Ground state of 6 logarithmic charges on the half-line x > −4 beside 2 fixed charges

6 classical unit charges move on the half-line x > −4, with the pair energy −ln|x − x′|. Each also has the energy U(x) = (1/2)x − ln|x + 4| − (3/2) ln|x|, from a uniform field, a charge 1 fixed at −4 and a charge 3/2 fixed at 0. Find the lowest energy E₀, and how many charges lie on each side of 0.

Bounds, including the cost of any other n, are rounded outwards (lower ones down, upper ones up). Gaps come from the printed bounds.

With the order fixed, and the number n of charges left of 0, every term is convex, so the energy lies above its tangent plane and a stationary point is that sector's minimum. Following Stieltjes, let y = Π(x − x_i). The force on x_i from the other mobile charges is y″/(2y′), and must equal U′ = 1/2 − 1/(x + 4) − (3/2)/x. So (x² + 4x)y″ + (−x² + x + 12)y′ vanishes at all 6 zeros of y, and is a multiple of y. The leading power fixes the factor as −6x + λ, with λ still free.

Moving −6xy to the left leaves a tridiagonal eigenvalue problem for λ:
1 ↦ 6x
x ↦ 5x² + x + 12
x² ↦ 4x³ + 4x² + 32x
x³ ↦ 3x⁴ + 9x³ + 60x²
x⁴ ↦ 2x⁵ + 16x⁴ + 96x³
x⁵ ↦ x⁶ + 25x⁵ + 140x⁴
x⁶ ↦ 36x⁶ + 192x⁵
The leading minors of λ minus this matrix, by the three-term recursion, are
λ
λ² − λ − 72
λ³ − 5λ² − 228λ + 288
λ⁴ − 14λ³ − 423λ² + 2580λ + 14688
λ⁵ − 30λ⁴ − 487λ³ + 10788λ² + 39072λ − 317952
λ⁶ − 55λ⁵ − 17λ⁴ + 26883λ³ − 112188λ² − 2017152λ + 3836160
λ⁷ − 91λ⁶ + 1771λ⁵ + 33255λ⁴ − 986472λ³ − 49680λ² + 68951808λ − 77054976

The last has 7 real roots. Each gives a y with a different n, as isolating its zeros in interval arithmetic shows, so every sector is covered. Σx and E use the unrounded zeros.
λ | Σx | zeros | n | E, at least
−19.141 | 55.141 | 1.152, 3.031, 5.736, 9.404, 14.358, 21.461 | 0 | −33.7940
−8.522 | 44.522 | −3.317, 1.846, 4.509, 8.163, 13.111, 20.211 | 1 | −38.7865
1.139 | 34.861 | −3.539, −2.419, 3.142, 6.863, 11.846, 18.968 | 2 | −40.619525
10.878 | 25.122 | −3.65, −2.836, −1.603, 5.249, 10.385, 17.579 | 3 | −39.6628
21.943 | 14.057 | −3.724, −3.092, −2.156, −1.045, 8.318, 15.756 | 4 | −35.8347
34.885 | 1.115 | −3.779, −3.273, −2.526, −1.622, −0.714, 13.029 | 5 | −28.7686
49.819 | −13.819 | −3.82, −3.408, −2.796, −2.042, −1.238, −0.515 | 6 | −17.9609
Each sector attains its E, so −40.619525 ≤ E₀ ≤ −40.619524, with n = 2. Any other n costs at least 0.95 more. For n = 2, y ≈ x⁶ − 34.86x⁵ + 319.9x⁴ + 42.07x³ − 7761x² + 3936x + 41481.

Cluster bounds, for comparison. Averaging over all subsets of m charges, E is 30/(m(m − 1)) times the mean energy of a subset in the weaker field tU, with t = (m − 1)/5. The same equation gives a subset's minimum. The last column is the gap per pair, relative to the unit coupling.
m | t | best positions | minimum | factor | lower bound | gap
2 | 1/5 | −3.221, 12.46 | −3.44645 | 15 | −51.697 | 74%
3 | 2/5 | −3.282, 4.884, 15.952 | −9.21484 | 5 | −46.075 | 36%
4 | 3/5 | −3.303, 3.017, 8.728, 17.947 | −17.08752 | 5/2 | −42.719 | 14%
5 | 4/5 | −3.544, −2.241, 4.281, 9.722, 17.756 | −27.79421 | 3/2 | −41.692 | 7.1%